An infinite planar polyene chain of BH, with a cell of 5.2 bohr and model ions

The chain runs along x with period a = 5.2 bohr, and each cell holds B at (0, 0.75, 0), (1/2, −0.75, 0) and H at (0, 2.95, 0), (1/2, −2.95, 0), given as (x/a, y, z) with y and z in bohr. The atoms are clamped model ions, with Z = 3, r_c = 0.9 for B, and Z = 1, r_c = 0 for H (a bare nucleus). They repel as point charges, and attract an electron by −Z[erf(2r/r_c + 2) + erf(2r/r_c − 2)]/2r. Electrons, N = 8 per cell, move in all of three-dimensional space with kinetic energy p²/2 and repulsion 1/r (atomic units). Bound the ground-state energy per cell, e, in the limit of long periodic supercells.

Bounds are rounded outwards (lower ones down, upper ones up). Gaps and percentages come from the printed numbers.

From below. Replace the repulsion by erf(r/s)/r with s = 1.7, which is smaller and has a positive Fourier transform. Its energy then lies above its tangent at any reference charge (Onsager). Neutralize each ion by Gaussian clouds ∝ exp(−r²/w²), with the charges B 3 (w = 1.9); H 1 (w = 0.82). The electrons become independent, and a cloud of charge q adds q erf(r/√(w² + s²))/r to its ion's potential, which makes it short-ranged:

r | 0.5 | 1 | 2 | 3 | 5
B | 0.68 | −0.61 | −0.40 | −0.096 | −0.0033
H | −1.4 | −0.45 | −0.067 | −0.0082 | ≈ 0

The constants per cell are −N/(s√π) = −2.655 for the electrons' self-energy, −3.742 for the clouds', and 1.884 from the leftover repulsions Σqq′ erfc(d/√(w² + w′² + s²))/d between sites at distance d. They come from these pairs, at unrounded d:

pair | d | number per cell | energy
B–H | 2.200 | 2 | 0.669
B–B | 3.002 | 2 | 1.091
B–H | 4.522 | 4 | 0.045
B–B | 5.200 | 2 | 0.072
others | – | – | 0.007

Neumann walls can only lower the levels, so cut space at a centred tube of cross-section 14 × 11. Outside it the potential exceeds −0.0026, so nothing there lies below the Fermi level, −0.124. Each screened ion's potential is negative from the walls on, so adding its mirror images lowers the potential inside and makes it periodic. Those bands are certified with 4502 cosine and plane waves, where a Schur complement for the others costs 0.060, and on 25 k-points, where concavity in k costs 0.0023. With both allowances they sum to at least −2.640, and the occupied ones, with all but the farthest waves' part of that complement, are:

band | parity | near k = 0 | sampled range | electrons | energy
1 | even in z | −0.606 | −0.606 to −0.442 | 2 | −1.100
2 | even in z | −0.382 | −0.442 to −0.360 | 2 | −0.759
3 | even in z | −0.193 | −0.240 to −0.187 | 2 | −0.416
4 | even in z | 0.029 | −0.225 to 0.029 | 1.2 | −0.230
5 | odd in z | −0.147 | −0.147 to 0.006 | 0.8 | −0.110
The energies total −2.615. Concavity, the farthest waves and rounding take off another 0.025.

From above. Take Bloch orbitals that vanish on the walls (4024 waves, periodic parts frozen around each of 9 k-points). Confining the electric field to the tube can only raise its energy (Thomson), which bounds the electrostatics by an Ewald sum over mirror images, whose cores only repel. The freezing damps exchange at separation r by no more than a factor 1 − (r/25)², and what lies beyond is negative and dropped.

trial state | kinetic | ions and Hartree ≤ | exchange ≤ | e ≤ | time
unpolarized | 3.721 | −6.438 | −2.307 | −5.02 | 4 s

The lower bound depends on the clouds as follows, each with its own s. The sums list the three constants in the order above, and gaps are relative to the trial state's exchange energy.

clouds | s | constants + bands | e ≥ | gap to −5.02, over 2.307 | time
points (w = 0) | 2.3 | −1.962 − 4.906 + 0.891 − 2.110 | −8.09 | 133% | 26 s
B 3 (w = 1.9); H 1 (w = 0.82) | 1.7 | −2.655 − 3.742 + 1.884 − 2.640 | −7.16 | 93% | 26 s
B 1.7 (w = 1.6) + 1.3 (w = 2.4); H 0.6 (w = 0.59) + 0.4 (w = 1.2) | 1.7 | −2.655 − 3.684 + 2.017 − 2.832 | −7.16 | 93% | 26 s

At fixed clouds, s trades two losses, measured here in the best trial state: the dropped repulsion erfc(r/s)/r, mirror images included, and the energy of the density's fluctuations about its mean.

s | dropped repulsion | fluctuations | constants + bands | e ≥
0.77 | 0.224 | 3.76 | −5.862 − 4.444 + 1.246 − 0.542 | −9.61
1.2 | 0.522 | 1.86 | −3.761 − 4.127 + 1.487 − 1.162 | −7.57
1.7 | 1.00 | 0.999 | −2.655 − 3.742 + 1.884 − 2.640 | −7.16
2.1 | 1.48 | 0.664 | −2.149 − 3.448 + 2.278 − 4.051 | −7.37
2.5 | 2.02 | 0.468 | −1.805 − 3.176 + 2.728 − 5.573 | −7.83

The walls can also be moved in. The spreads are the electrons' uncertified rms y and z.

tube | potential outside ≥ | e ≥ (Neumann) | spread | e ≤ (Dirichlet) | spread
11 × 8 | −0.043 | −7.21 | 2.16, 1.17 | −4.93 | 2.08, 1.14
12 × 9 | −0.018 | −7.18 | 2.15, 1.17 | −4.98 | 2.11, 1.17
14 × 11 | −0.0026 | −7.16 | 2.13, 1.17 | −5.02 | 2.14, 1.22

So −7.16 ≤ e ≤ −5.02, a gap of 0.268 per electron. Per cell it is 93% of the trial exchange energy and 43% of the upper bound's size. Narrowing the tube to 11 × 8 costs 0.05 below and 0.09 above. At s = 1.7 the two losses make up 46.7% and 46.7% of the gap, and the band sum's allowances 2.9%, which leaves 3.7% for the rest.